A spin glass with unequal bonds on the checkerboard lattice, repeating every 18 sites

The infinite checkerboard lattice consists of the integer points (x, y) with x + y odd, with metric R² = x² + y². Only symmetries that also keep the grid of points with x and y both even count. Spins σ = ±1 have H = −Σ J σσ′, with bonds on the pairs at R² = 2 and those at 4 with a grid point at their midpoint. The couplings have periods (6,0) and (0,6). A cell's sites are a (1,0), b (3,0), c (5,0), d (0,1), e (2,1), f (4,1), g (1,2), h (3,2), i (5,2), j (0,3), k (2,3), l (4,3), m (1,4), n (3,4), o (5,4), p (0,5), q (2,5), r (4,5). Two letters name a bond, which may cross into the next cell. Unless listed, J = 1.

Sample 1: J = −1 on ac, ad, eg, fi, hk, il, lr; J = −2 on ap; J = 2 on ab, cf, dg, dj, ek, gh, gi, hl, km, nr; J = −3 on be, bq, op; J = 3 on br, dp, fh, nq.
Sample 2: J = −1 on dp, fh, fr, no; J = −2 on ad, ap, bc, cd, dj, eq, gk, lr, mq; J = 2 on be, bq, cp, ek, fl, mo; J = −3 on cr, km, nq, nr; J = 3 on hi, jo, kn, mn, op.
Sample 3: J = −1 on ap, br, cd, eg, fr, no; J = −2 on bq, eh, fh, fl; J = 2 on eq, ij, jo, kn, nq, or; J = −3 on gj; J = 3 on dj, dp, ek, gh, gi, hi, hl, il, jp, km.
Sample 4: J = −1 on ae, dg, fi, fl, hi, ij, jo; J = −2 on dp, gi, km, kq, lr, mo, or; J = 2 on ab, bf, br, cf, dj, fr, jm, kn; J = −3 on ac, be, bq, mp, nq; J = 3 on aq, bc, ek, il, lo, nr.

Bound each sample's ground-state energy per cell, E₀, over all configurations of the infinite lattice.

Per cell, E = −S + 2W, where S is the sum of the strengths |J|, and W is that sum over the broken (positive) terms. A loop with a negative product of J is frustrated: it must break a bond. If such loops are weighted so that those through each term add to at most its strength, their total weight is at most W. Those tried here repeat no letter, and loops must close in the infinite lattice.

Sample 1 has S = 79. Its shortest candidates have 3 terms (abe, abq, egh, egk, ehk, fhi, ghk, hil, jop, lnr, lor, mop), and the best weights give W ≥ 8. Breaking ae, aq, eg, hi, hk, jo, lr, mo in every cell would pay for these, but gives behf no break. Allowing up to 4, 5, 6 terms (27, 69, 239 candidates) gives 12, 12, 13.
The certificate puts weight 2 on bqnr; 1 on abe, abq, egk, hil, jop, lor, mop, cdif, bcfhe, ghkmj, beknlf. So E₀ ≥ −79 + 2·13 = −53.
Setting σ = −1 only on a, e, p, r, and reversing all spins with each step of (0,6), breaks ab, eh, ek, fi, hk, il, jp, mp, nr, or, so W = 13 and E₀ = −53. The shortest loops proved 62% of W. A ground state can break terms with spare strength only at zero density, and here these are ac, ad, ap, br, cp, cr, dg, dj, dp, eq, fh, fr, gh, gi, hl, ij, km, kq, mn, mq, no, nq, op.

Sample 2 has S = 87. Its shortest candidates have 3 terms (acp, adp, aeq, bcf, beq, bfr, dgj, dij, egk, fhi, fhl, ghk, kmn, knq, lno, lor), and the best weights give W ≥ 14. Breaking ac, bf, dg, di, dp, eg, eq, fh, gh, kn, lo in every cell would pay for these, but gives adcp no break. Allowing up to 4, 5, 6 terms (36, 72, 228 candidates) gives 15, 33/2, 17.
The certificate puts weight 5/2 on kmn; 3/2 on beq; 1 on acp, dgj, egk; 1/2 on adp, aeq, bfr, bcf, dij, fhl, ghk, knq, lor, adcp, cpor, cdif, ehgk, fhil, lonr, adpmq, hkqnl, ijonl, adjmke, behifr. So E₀ ≥ −87 + 2·17 = −53.
Setting σ = +1 only on a, b, d, e, k, q, r breaks ac, ad, bf, dg, di, eg, eh, eq, fh, hk, kn, no, or, so W = 17 and E₀ = −53. The shortest loops proved 82% of W. Strength is spare on ab, bc, bq, cd, cr, fl, gi, hi, jm, jo, jp, lr, mn, mo, mp, mq, nq, nr, op.

Sample 3 has S = 86. Its shortest candidates have 3 terms (abq, acd, acp, adp, bcr, beq, cdp, cfr, dgj, egk, ehk, fhi, fil, gij, lno, nor), and the best weights give W ≥ 12. Breaking ab, ap, be, cd, cr, dg, eg, fi, hk, ij, no in every cell would pay for these, but gives digj no break. Allowing up to 4, 5 terms (32, 66 candidates) gives 25/2, 14.
The certificate puts weight 2 on gij; 1 on abq, acd, beq, cfr, dgj, ehk, egk, fhi, nor, aeqmp, bcpor, ehlnk. So E₀ ≥ −86 + 2·14 = −58.
Setting σ = −1 only on a, b, c, f breaks ad, ae, aq, be, cp, cr, eg, eh, fi, gj, no, so W = 14 and E₀ = −58. The shortest loops proved 86% of W. Strength is spare on bf, di, dj, dp, fh, fl, gh, gi, hi, hl, il, jm, jo, jp, km, kn, kq, lo, lr, mn, mo, nq.

Sample 4 has S = 91. Its shortest candidates have 3 terms (abq, acd, acp, adp, aeq, cdp, dgj, dij, fhl, hil, jmp, jop, kmn, lnr, mnq, nor), and the best weights give W ≥ 12. Breaking ab, ad, ae, cp, dg, di, hl, jp, ln, mn, no in every cell would pay for these, but gives apmq no break. Allowing up to 4, 5, 6, 7, 8 terms (33, 71, 239, 725, 1995 candidates) gives 14, 106/7, 31/2, 33/2, 17.
The certificate puts weight 2 on abq; 1 on aeq, acp, acd, dgj, dij, jop, mnq, lnro, gilomk, beknrlf; 1/2 on hil, nor, behf, behfr, bqnor, bqkhlr, bcfihge, egilomk, ghkmoli, beknrlif. So E₀ ≥ −91 + 2·17 = −57.
Setting σ = +1 only on a, i, l, o, p, q breaks ab, ad, be, cp, dg, di, eq, hl, jp, km, ln, mq, no, so W = 17 and E₀ = −57. The shortest loops proved 71% of W. Strength is spare on ac, bc, br, cf, cr, dp, ek, fr, jm, kn, kq, mp, nq.

All this took 3 s.